Spin conditions in density-matrix bounds: AsF⁻ at 2.7 Å, (7e, 5o)

The bond is stretched from 1.85 to 2.7 Å. H is the Coulomb Hamiltonian of 7 electrons in the 5 natural orbitals of a ²B₁ CASSCF/cc-pVDZ solution, with 18 inner orbitals (9 a₁, 1 a₂, 3 b₁, 5 b₂) kept full. This finite model is defined by its integrals in double precision, and its lower bounds say nothing about the continuum.

Orbitals (C2v labels; main atomic weights):
1 (a₁): As 4sσ
2 (b₁): F 2pπ
3 (a₁): σ; F 2p 79%, As 4p 20%
4 (b₁): As 4pπ
5 (a₁): σ*; As 4p 70%, F 2p 19%

The determinant Φ with occupations |22210⟩ and unpaired spins up lies at −2333.5038 hartree. E is H's lowest doublet eigenvalue, in millihartree (mEh) from there, and −E will be called the correlation energy. How much does each way of imposing the spin tighten the lower bound, and can the bounds order the doublet and the quartet of this H?

Energy bounds are rounded outwards (lower ones down, upper ones up). The gaps and percentages that follow come from the printed numbers, and are rounded up where marked ≤.

⟨H⟩ is linear in the one- and two-electron density matrices (the moments), so its minimum under conditions that every state obeys is a lower bound, here certified in interval arithmetic. The minimizing moments are called the optimum. With annihilators a, occupations n = a†a and their total N, ⟨B†B⟩ ≥ 0 for any linear combination B of monomials aa (D), a†a† (Q) or a†a (G). For aaa (T1) or a†aa (T2), the three-electron terms cancel in ⟨B†B + BB†⟩ ≥ 0. T2′ is ⟨B†B + CC†⟩ ≥ 0, where C is of type a†aa and B adds single annihilators to it.

Full CI (20 ²B₁ functions) gives a state Ψ with the leading weights |22210⟩ 0.945, |22012⟩ 0.048, |22111⟩ 0.0031, |21121⟩ 0.0019, |02212⟩ 0.0011, |21022⟩ 0.00059 and occupations 1.998, 1.997, 1.898, 1.003, 0.105. Ψ proves E ≤ −45.735 and is numerically exact, so a lower bound's gap to that is its own slack. The lowest quartet (⁴B₁, led by |22111⟩ 0.996, |21121⟩ 0.0035) is at most 123.383.

With only ⟨X(N − 7)⟩ = 0, for X = 1 or a†a, every spin is admitted. ⟨X(S_z − 1/2)⟩ = 0 admits every S ≥ 1/2. ⟨S²⟩ = 3/4 can also be put on spin-averaged moments. One can also fix ⟨S²⟩ together with any S_z of the doublet. In the top component, S_z = 1/2, which is Ψ's and has 4 ↑ and 3 ↓ electrons, ⟨S₋S₊⟩ = 3/4 − 1/2×3/2 = 0, so ⟨XS₊⟩ = 0 as well.

Lower bounds on E, with gaps over the correlation energy:
imposed | moments | DQG | DQG+T1 | DQG+T1+T2′ | seconds | ⟨S²⟩ at DQG
no spin | 106 | −47.260 (3.3%) | −46.656 (2.0%) | −45.738 (0.0066%) | 0.03/0.05/0.2 | 0.79
S², averaged | 106 | −47.179 (3.2%) | −46.497 (1.7%) | −45.737 (≤ 0.0044%) | 0.03/0.05/0.2 | 0.75
S_z = 1/2 alone | 249 | −46.058 (0.71%) | −45.847 (0.24%) | −45.736 (≤ 0.0022%) | 0.07/0.1/0.5 | 0.75
S², S_z = 1/2, S₊ | 249 | −46.056 (0.70%) | −45.843 (0.24%) | −45.736 (≤ 0.0022%) | 0.07/0.1/0.5 | 0.75

The top component closes 78% of the averaged DQG gap.

Even in the top component, the DQG optimum violates T1, for example on orbitals 1 [As 4sσ], 2 [F 2pπ], 3 [σ] and 5 [σ*]. Take B₁ = a₂↓a₁↓a₁↑, B₂ = a₃↓a₃↑a₂↓ and B₃ = a₅↓a₅↑a₂↓ (braces are anticommutators).
rounded mean of | Ψ | DQG
{B₁†, B₁} = n₁↑n₁↓n₂↓ + (1−n₁↑)(1−n₁↓)(1−n₂↓) = 1 − n₁↑ − n₁↓ − n₂↓ + n₁↑n₁↓ + n₁↑n₂↓ + n₁↓n₂↓ | 0.9963 | 0.9971
{B₂†, B₂} = n₂↓n₃↑n₃↓ + (1−n₂↓)(1−n₃↑)(1−n₃↓) | 0.9467 | 0.9453
{B₃†, B₃} = n₂↓n₅↑n₅↓ + (1−n₂↓)(1−n₅↑)(1−n₅↓) | 0.0493 | 0.0482
{B₁†, B₂} = [n₂↓ + (1−n₂↓)]a†₁↑a†₁↓a₃↓a₃↑ = a†₁↑a†₁↓a₃↓a₃↑ | 0.0072 | 0.0088
{B₁†, B₃} = [n₂↓ + (1−n₂↓)]a†₁↑a†₁↓a₅↓a₅↑ = a†₁↑a†₁↓a₅↓a₅↑ | −0.0321 | −0.0394
{B₂†, B₃} = [n₂↓ + (1−n₂↓)]a†₃↑a†₃↓a₅↓a₅↑ = a†₃↑a†₃↓a₅↓a₅↑ | −0.2132 | −0.2127
For B = B₁ + 4B₂ + 18B₃, the last column gives ⟨B†B + BB†⟩ = 0.9971 + 16×0.9453 + 324×0.0482 + 8×0.0088 − 36×0.0394 − 144×0.2127 = −0.2381, against 0.3179 in Ψ. Alone, this 3×3 block gives E ≥ −45.998, closing 18% of the gap.

There too, the DQG optimum violates T2, for example on orbitals 1 [As 4sσ], 4 [As 4pπ] and 5 [σ*]. Take B₁ = a†₁↑a₅↓a₄↓ and B₂ = a†₅↑a₄↓a₁↓.
rounded mean of | Ψ | DQG
{B₁†, B₁} = (1−n₁↑)n₄↓n₅↓ + n₁↑(1−n₄↓)(1−n₅↓) = n₁↑ − n₁↑n₄↓ − n₁↑n₅↓ + n₄↓n₅↓ | 0.9456 | 0.9468
{B₂†, B₂} = n₁↓n₄↓(1−n₅↑) + (1−n₁↓)(1−n₄↓)n₅↑ | 0.0019 | 0.0009
{B₁†, B₂} = [n₄↓ + (1−n₄↓)]a†₅↑a†₅↓a₁↓a₁↑ = a†₅↑a†₅↓a₁↓a₁↑ | −0.0321 | −0.0394
In the last column the cross term's size exceeds the Cauchy–Schwarz limit √(0.9468×0.0009) = 0.0292. For B = B₁ + 17B₂, ⟨B†B + BB†⟩ = 0.9468 + 289×0.0009 − 34×0.0394 = −0.1327, against 0.4033 in Ψ. Alone, this 2×2 block gives E ≥ −46.035, closing 6.5% of the gap.

With averaged moments, the DQG optimum violates T1, for example on orbitals 3 [σ], 4 [As 4pπ] and 5 [σ*]. For B = a₅↓a₄↑a₃↑, {B†, B} = n₃↑n₄↑n₅↓ + (1−n₃↑)(1−n₄↑)(1−n₅↓) = 1 − n₃↑ − n₄↑ − n₅↓ + n₃↑n₄↑ + n₃↑n₅↓ + n₄↑n₅↓ has the mean 0.0020 in the averaged Ψ, but −0.0013 in that optimum.

The quartet is bounded with averaged moments and ⟨S²⟩ = 15/4. With the top component's bounds and the two trial energies, that encloses its height above the doublet.
conditions | quartet ≥ | at least | at most
DQG | 123.382 | 123.382 − (−45.735) = 169.117 | 123.383 − (−46.056) = 169.439
DQG+T1 | 123.382 | 123.382 − (−45.735) = 169.117 | 123.383 − (−45.843) = 169.226
DQG+T1+T2′ | 123.382 | 123.382 − (−45.735) = 169.117 | 123.383 − (−45.736) = 169.119
DQG proves that the doublet is the lower of the two in these orbitals, and the last rung pins the splitting to a width of 0.002, or 0.0012% of the trial energies' difference.